Ising model on the stretched diamond lattice, with J₁, W and h

The infinite stretched diamond lattice has sites (0,0,0), (1,1,1), repeated with periods (2,2,0), (2,−2,0) and (2,0,2), with metric R² = x² + y² + 3z². Each site has a spin σ = ±1, and H = Σ J σᵢσⱼ + Σ W σᵢσⱼσₖ − Σ h σᵢ, counting each pair once, with couplings labelled by symmetry class. W acts on every image of the triangle (0,0,0), (1,1,1), (2,0,2) (4 per site).

class | R² | example | pairs per site
1 | 5 | (0,0,0) to (1,1,1) | 2

Bound the ground-state energy per site, E₀, for (J₁, W, h) = (5, −2, 2), (3, 1, 1) and (3, −1, 9).

With spatial averages M = ⟨σ⟩, C = ⟨σᵢσⱼ⟩ and T = ⟨σᵢσⱼσₖ⟩, the energy per site is E = 2J₁C₁ + 4WT − hM. An inequality that holds in every state of a small cluster can be averaged over all the cluster's symmetry images. That makes it a linear constraint on these moments in any configuration, periodic or not. Below, a, b, c, … are the values on a cluster's sites, in order, and brackets give the classes of their pairs. Each step adds a constraint that the last optimum violates, and minimizes E again. The steps were picked from a wider search, with the final certificate known.

For (5, −2, 2), E = −2M + 10C₁ − 8T. Term by term, E ≥ −20 at the moments (M, C₁, T) = (1, −1, 1).
On the pair a (0,0,0), b (1,1,1) [in class 1], L₁ = ⟨(1−a)(1−b)⟩ = 1 − 2M + C₁ ≥ 0. It was −2 at the last optimum; now linear programming gives E ≥ −18 at (0, −1, 1).
On the triangle a (0,0,0), b (1,1,1), c (2,0,2), add these lines, whose means follow the arrows:
  −(a + c) → −2M
  ab + bc → 2C₁
  −2abc → −2T
Over 2³ states the least sum is −2, so L₂ = 1 − M + C₁ − T ≥ 0. It was −1; now E ≥ −16 at (−1, −1, 1).
On the sites of L₁, L₃ = ⟨(1+a)(1+b)⟩ = 1 + 2M + C₁ ≥ 0. It was −2; now E ≥ −32/3 at (−1/3, −1/3, 1).
The certificate is E + 32/3 = (22/3)L₂ + (8/3)L₃ + (2/3)(1 − T), in which no term is negative. From above, a search of periodic cells suggests σ = +1 only where z ≡ 0 mod 3 (6-site cell). Per cell 8 of 12 pairs are antiparallel, which matches the optimum, so E₀ = −32/3.
Relative to the ordering energy (a uniformly random configuration’s energy minus this one’s), 32/3, the gap went 88%, 69%, 50%, 0, and dropping one constraint reopens it to 69% (L₂) or 50% (L₃). For general couplings the multipliers are (4J₁ + h)/3 on L₂, (2J₁ − h)/3 on L₃ and (−4J₁ − 12W − h)/3 on (1 − T). Varying h alone, the proof holds for −20 ≤ h ≤ 4. Above 4 the structure is beaten by σ = −1 only where x ≡ 0 mod 2 (2-site cell), with moments (0, −1, 0).

For (3, 1, 1), E = −M + 6C₁ + 4T. With L₁ to L₃, E ≥ −10 at (0, −1, −1).
On the sites of L₂, add:
  a + c → 2M
  ab + bc → 2C₁
  2abc → 2T
Over 2³ states the least sum is −2, so L₄ = 1 + M + C₁ + T ≥ 0. It was −1; now E ≥ −19/3 at (1/3, −1/3, −1).
The certificate is E + 19/3 = (7/3)L₁ + (11/3)L₄ + (1/3)(1 + T). Take σ = −1 only where z ≡ 0 mod 3 (6-site cell). Per cell 8 of 12 pairs are antiparallel, which matches the optimum, so E₀ = −19/3.
Relative to the ordering energy, 19/3, the gap went 58%, 0, and dropping one constraint reopens it to 74% (L₁) or 58% (L₄). As M = 1/3 − (1/3)L₁ + (1/3)L₄ − (1/3)(1 + T), any configuration within ε of E₀ has 1/3 − ε ≤ M ≤ 1/3 + (1/11)ε.

For (3, −1, 9), E = −9M + 6C₁ − 4T. With L₁ to L₄, E ≥ −7 at (1, 1, 1).
The certificate is E + 7 = 3L₁ + 3L₂ + (1 − T). Take σ = +1 everywhere. Per cell 0 of 4 pairs are antiparallel, which matches the optimum, so E₀ = −7.
Relative to the ordering energy, 7, dropping one constraint reopens the gap to 57% (L₁) or 43% (L₂). For general couplings the multipliers are h − 2J₁ on L₁, 4J₁ − h on L₂ and h − 4J₁ − 4W on (1 − T). Varying W alone, the proof holds for W ≤ −3/4. Above −3/4 the structure is beaten by σ = −1 only where x ≡ 0 mod 2 (2-site cell), with moments (0, −1, 0).

The searches whose results were kept took under 0.01 s, with candidate clusters and inequalities already listed.